A strict-correlation bound on the ground state of four electrons hopping on 5 sites of a square lattice

A finite lattice model has four spin-½ electrons, at most two per site. The sites are A (0,0), B (1,0), C (0,1), D (1,1), E (1,2):

  A B
  C D
    E

The gate-screened pair energy 120(1/r − 1/√(r² + 4)) is rounded to w = 66, 36, 18, 14 at squared distances r² = 1, 2, 4, 5. A pair on one site has w = 200. A trap 13r² around D gives the rounded site energies v = A 26, B 13, C 13, D 0, E 13. With n_i counting the particles on site i, the Hamiltonian is Ĥ = T + Σ v_i n_i + W, where W is the total repulsion and T hops with amplitude −t = −15 along the bonds AB, AC, BD, CD, DE. E₀ is its lowest eigenvalue.

Bounds are rounded outwards (lower ones down, upper ones up). Gaps come from the printed numbers.

The pair energies are
    A   B   C   D   E
A 200  66  66  36  14
B     200  36  66  18
C         200  66  36
D             200  66
E                 200

Upper bounds. Without hopping, the best configuration (list of occupied sites) is ABCE, with repulsion 66 + 66 + 14 + 36 + 18 + 36 = 236 and site energy 65, so E₀ ≤ 301. A trial vector from diagonalizing 100 states of least |S_z| gives E₀ ≤ 275.20, with ⟨n⟩ = A 0.90, B 0.97, C 0.81, D 0.33, E 0.99. Gaps are relative to the 25.80 that hopping gains.

Lower bounds. For any potential u, Ĥ = (T + Σ (v_i + u_i) n_i) + (W − Σ u_i n_i). The first part describes free fermions, and is at least the sum of its lowest filled levels, which are rounded down here. The second is classical, and is at least its minimum over the 45 configurations.
1. Take u = 0. The filled levels sum to −2·23.02 + 2·5.04 = −35.96. The classical minimum is 236, at ABCE. So E₀ ≥ 200.04 (gap 291%).
2. Take u = −v, which leaves bare hopping. The filled levels sum to −2·32.04 − 2·9.94 = −83.96. The classical minimum is 236 + 65 = 301, at ABCE. So E₀ ≥ 217.04 (gap 225%).
3. Take the mean field of the trial occupations, Σ_{j≠i} w_ij ⟨n_j⟩ + 100⟨n_i⟩, rounded and shifted: u = (53, 45, 53, 68, 0). The filled levels sum to 2·8.49 + 2·38.48 = 93.94. The classical minimum is 236 − 151 = 85, at ABCE. So E₀ ≥ 178.94 (gap 373%).
4. Maximize over u, which is Kohn–Sham theory with the strictly correlated functional, and round: u = (0, 5, 21, 51, 22). The filled levels sum to −2·1.98 + 2·26.00 = 48.04. The classical minimum is 236 − 48 = 188, at ABCE (tied with ABDE). So E₀ ≥ 236.04 (gap 152%).

Before u is rounded, mixtures of the free ground states and of the classical minima share one density, A 1.00, B 1.00, C 0.42, D 0.58, E 1.00 (uncertified). The gap of 39.16 has two sources: the trial vector lies 28.40 above step 4's sum of levels and 10.76 above its classical minimum. Eight of the vector's likeliest configurations are
configuration | repulsion W | Σu | W − Σu above its minimum | probability
ABCE | 66 + 66 + 14 + 36 + 18 + 36 = 236 | 48 | 0 | 0.605
ABDE | 66 + 36 + 14 + 66 + 18 + 66 = 266 | 78 | 0 | 0.190
BCDE | 36 + 66 + 18 + 66 + 36 + 66 = 288 | 99 | 1 | 0.060
ACDE | 66 + 36 + 14 + 66 + 36 + 66 = 284 | 94 | 2 | 0.051
BBCE | 200 + 36 + 18 + 36 + 18 + 36 = 344 | 53 | 103 | 0.027
BCCE | 36 + 36 + 18 + 200 + 36 + 36 = 362 | 69 | 105 | 0.019
ABCD | 66 + 66 + 36 + 36 + 66 + 66 = 336 | 77 | 71 | 0.017
AACE | 200 + 66 + 14 + 66 + 14 + 36 = 396 | 43 | 165 | 0.0069

Changing the hopping, with u optimized anew and each gap relative to that hopping's gain:
t | E₀ ≥, with u = 0 | E₀ ≥, best u | E₀ ≤ | gap
1 | 261.3 | 298.000 | 300.854 | 1955%
5 | 249.7 | 283.11 | 297.50 | 411%
15 | 200.0 | 236.04 | 275.20 | 152%
50 | 6.9 | 45.39 | 127.59 | 47%
100 | −272.3 | −233.47 | −135.06 | 23%